A Landau-level droplet of ten bosons at L = 27 with Gaussian repulsion: bounds from smaller clusters

Ten bosons in the plane are restricted to one Landau level, with orbitals of angular momentum 0, 1, 2, … and total angular momentum L = 27, which leaves 2,112 states. A pair of relative angular momentum m (even) has the energy V_m = (9/10)^m, as for a Gaussian potential in the lowest level. Bound the least interaction energy E.

Bounds are rounded outwards (lower ones down, upper ones up), the certificate's constant down, and the first term of each S(x) up. Gaps come from the printed numbers.

The energy is Σ V_m n_m, where n_m ≥ 0 is the mean number of pairs with that m, so conditions on the n_m bound it from below. The m of the 45 pairs sum to 10/2 times the part of L that isn't in the centre of mass, so Σ m n_m ≤ 10·27/2 = 135, a mean m ≤ 3. The optimum, on the convex hull of V_m, is n₂ = 22.5 and n₄ = 22.5, with V₂ = 0.81 and V₄ = 0.6561, so E ≥ 22.5·0.81 + 22.5·0.6561 → 32.98.

The guiding-centre structure factor at wave number √x is a mean square. Averaged over directions, that says S(x) = 5 exp(x/2) + Σ n_m L_m(x) ≥ 0, with Laguerre's L_m. With the first term rounded up, that optimum has S(1) ≈ 8.25 + 22.5·(−0.500) + 22.5·(−0.625) ≈ −17.1. Imposing it at 19 points up to x = 5 gives 33.47, at n₀ ≈ 12.15, n₄ ≈ 31.06 and n₆ ≈ 1.79 (rounded afterwards). The rounded certificate is V_m ≥ 0.95 − 0.066 m + 0.05 L_m(0.8) for m = 0, 2, …, 26, so E ≥ 45·0.95 − 0.066·135 − 0.05·7.46 ≥ 33.46. The unrounded certificate, which isn't printed, proves the stronger 33.47.

Clusters give another bound. Let e_k(M) be the least energy of k particles with angular momentum M. Any k of the ten have the same energy per pair as the whole, and a mean internal M ≤ 27(k − 1)/9, so the lower convex hull of e_k over all M ≤ 27 bounds that energy. Only M near the mean are listed, but the hull also takes in the others, bounded by diagonalization or by the hull for k − 1.
k = 3, mean M ≤ 6: for M = 1 to 11, e₃ ≥ 3, 2.715, 2.5725, 2.4706, 2.3484, 2.2052, 2.1562, 2.0283, 1.8906, 1.8745, 1.7533. The hull rests on M = 6, so E ≥ (45/3)·2.2052 ≥ 33.07.
k = 4, mean M ≤ 9: for M = 4 to 14, e₄ ≥ 5.24, 5.1221, 4.9162, 4.7583, 4.5919, 4.4695, 4.3241, 4.1853, 4.032, 3.9438, 3.8177. The hull rests on M = 8 and 12, so E ≥ (45/6)·[(3/4)·4.5919 + (1/4)·4.032] ≥ 33.38.
k = 5, mean M ≤ 12: for M = 7 to 17, e₅ ≥ 8.422, 8.1974, 8.011, 7.7983, 7.645, 7.4591, 7.2719, 7.1158, 6.927, 6.7989, 6.6396. The hull rests on M = 10 and 13, so E ≥ (45/10)·[(1/3)·7.7983 + (2/3)·7.2719] ≥ 33.51.
k = 6, mean M ≤ 15: for M = 10 to 20, e₆ ≥ 12.3121, 12.0856, 11.8278, 11.6659, 11.431, 11.1927, 10.991, 10.8037, 10.5702, 10.4379, 10.2332. The hull rests on M = 15, so E ≥ (45/15)·11.1927 ≥ 33.57.
k = 7, mean M ≤ 18: for M = 13 to 23, e₇ ≥ 16.9805, 16.6819, 16.4747, 16.2161, 15.947, 15.7016, 15.462, 15.2391, 14.9695, 14.7939, 14.5813. The hull rests on M = 18, so E ≥ (45/21)·15.7016 ≥ 33.64.
k = 8, mean M ≤ 21: for M = 16 to 26, e₈ ≥ 22.3592, 22.1305, 21.8317, 21.5169, 21.2471, 20.9608, 20.6813, 20.4306, 20.1223, 19.9285, 19.673. The hull rests on M = 19 and 24, so E ≥ (45/28)·[(3/5)·21.5169 + (2/5)·20.1223] ≥ 33.68.

From above, the best single configuration, in the orbitals 0¹ 3⁹ (exponents are occupations), has n₀, n₂, …, n₁₄ ≈ 13.50, 13.50, 6.75, 11.25, 0, 0, 0, 0 and, from all its unrounded n_m, E ≤ 34.85. Diagonalization gives 10.52, 13.20, 10.48, 9.91, 0.87, 0.03, 0.0007, 1×10⁻⁵ and E ≤ 33.74.
bound | largest matrix | E ≥ | gap/33.74 | time
pairs | 1 | 32.98 | 2.3% | –
pairs and S(x) | 1 | 33.47 | 0.80% | 4 ms
k = 3 | 16 | 33.07 | 2.0% | 10 ms
k = 4 | 84 | 33.38 | 1.1% | 10 ms
k = 5 | 164 | 33.51 | 0.68% | 30 ms
k = 6 | 612 | 33.57 | 0.50% | 0.3 s
k = 7 | 1175 | 33.64 | 0.30% | 1 s
k = 8 | 1297 | 33.68 | 0.18% | 1 s

For L = 24 to 29, the best of these methods, rerun at each L, put E in [34.73, 34.80], [34.38, 34.45], [34.03, 34.10], [33.68, 33.74], [33.33, 33.39], [32.98, 33.08]. So it falls strictly on reaching L = 25, 26, 27, 28 and 29, where the lowest state can't be a centre-of-mass excitation.